Stability against breakup of charges (+4, −1, −1, −1) of masses (1, 1, 1, 1) in a plane

Four point charges move in a continuous plane, with H = Σ pᵢ²/2mᵢ + Σᵢ<ⱼ qᵢqⱼ/rᵢⱼ and ħ = 1. Particles 1 to 4 have charges +4, −1, −1, −1 and masses 1, 1, 1, 1. E is the bottom of the spectrum, at zero total momentum. No exclusion principle is imposed, as if identical particles were bosons or all had different internal states. Labels such as 12 name groups of particles. Is there a bound state, and by how much?

All bounds are rounded outwards (lower ones down, upper ones up). Percentages come from the printed numbers and, except the first trial function's, are rounded down.

By the HVZ theorem the continuum starts at the lowest breakup into two fragments. A trial energy proves binding only against lower bounds on those. A fragment with no attraction counts as 0, and a pair with attraction −g/r and ν = 1/mᵢ + 1/mⱼ has −2g²/ν. Triples are bounded below by a verified local energy (Barta) or by their pairs. Upper bounds come from Gaussians or from their own breakups. Rounded outwards:
12, 13, 14: g = 4, ν = 2, energy −16
123, 124, 134: [−28.540, −28.451], at least 77% below its pair 12

The breakups, up to symmetry, are:
fragments | their charges | energy
123 + 4 | +2, −1 | [−28.540, −28.451]
12 + 34 | +3, −2 | −16
234 + 1 | −3, +4 | 0
The lowest is 123 + 4. If the lowest breakup has oppositely charged fragments, their 1/r tail binds them. Here every breakup is of that type. So the system is bound whatever a trial function gives.

A first trial function is exp(−Σ aᵢⱼrᵢⱼ²), with a₁₂ = a₁₃ = a₁₄ = 4.3 and the rest zero. Its kinetic energy is Σaν ≈ (3 × 4.3 × 2) ≈ 25.8. Each ⟨1/r⟩ is √(2π/Ω), where Ω is the pair's resistance in a network of conductances aᵢⱼ: Ω₁₂ = Ω₁₃ = Ω₁₄ = 0.2326, Ω₂₃ = Ω₂₄ = Ω₃₄ = 0.4651. The potential energy is −12 × 5.197 + 3 × 3.676 ≈ −51.3. The total, about −25.5, is 11% short of −28.540.

Sums of such Gaussians, symmetrized and with every aᵢⱼ locally optimized as a random search adds terms, under a growing cap on their widths, give in ball arithmetic the upper bounds U. Margins are relative, and rounded down.
Gaussians | U | margin below −28.540 | below −28.451 (no proof) | seconds
1 | −32.2 | 12.8% | 13.1% | 0.03
3 | −36.5 | 27.8% | 28.2% | 0.08
8 | −36.9 | 29.2% | 29.6% | 0.3
20 | −37.041 | 29.7% | 30.1% | 1.1
60 | −37.048 | 29.8% | 30.2% | 3.0
200 | −37.049 | 29.8% | 30.2% | 11

U first passes −28.540 with one Gaussian. The system is bound, by at least 8.50. A separate splitting of H into triples gives E ≥ −37.94, so the binding energy is at most 9.49.

In the last trial state (⟨1/r⟩ is rounded so as to raise the energy, and ⟨r⟩ is uncertified):
pairs | qᵢqⱼ | ⟨1/r⟩ | ⟨r⟩ | ⟨r⟩ of the pair alone
12, 13, 14 | −4 | 7.2672 | 0.282 | 0.250
23, 24, 34 | +1 | 4.3697 | 0.385 | –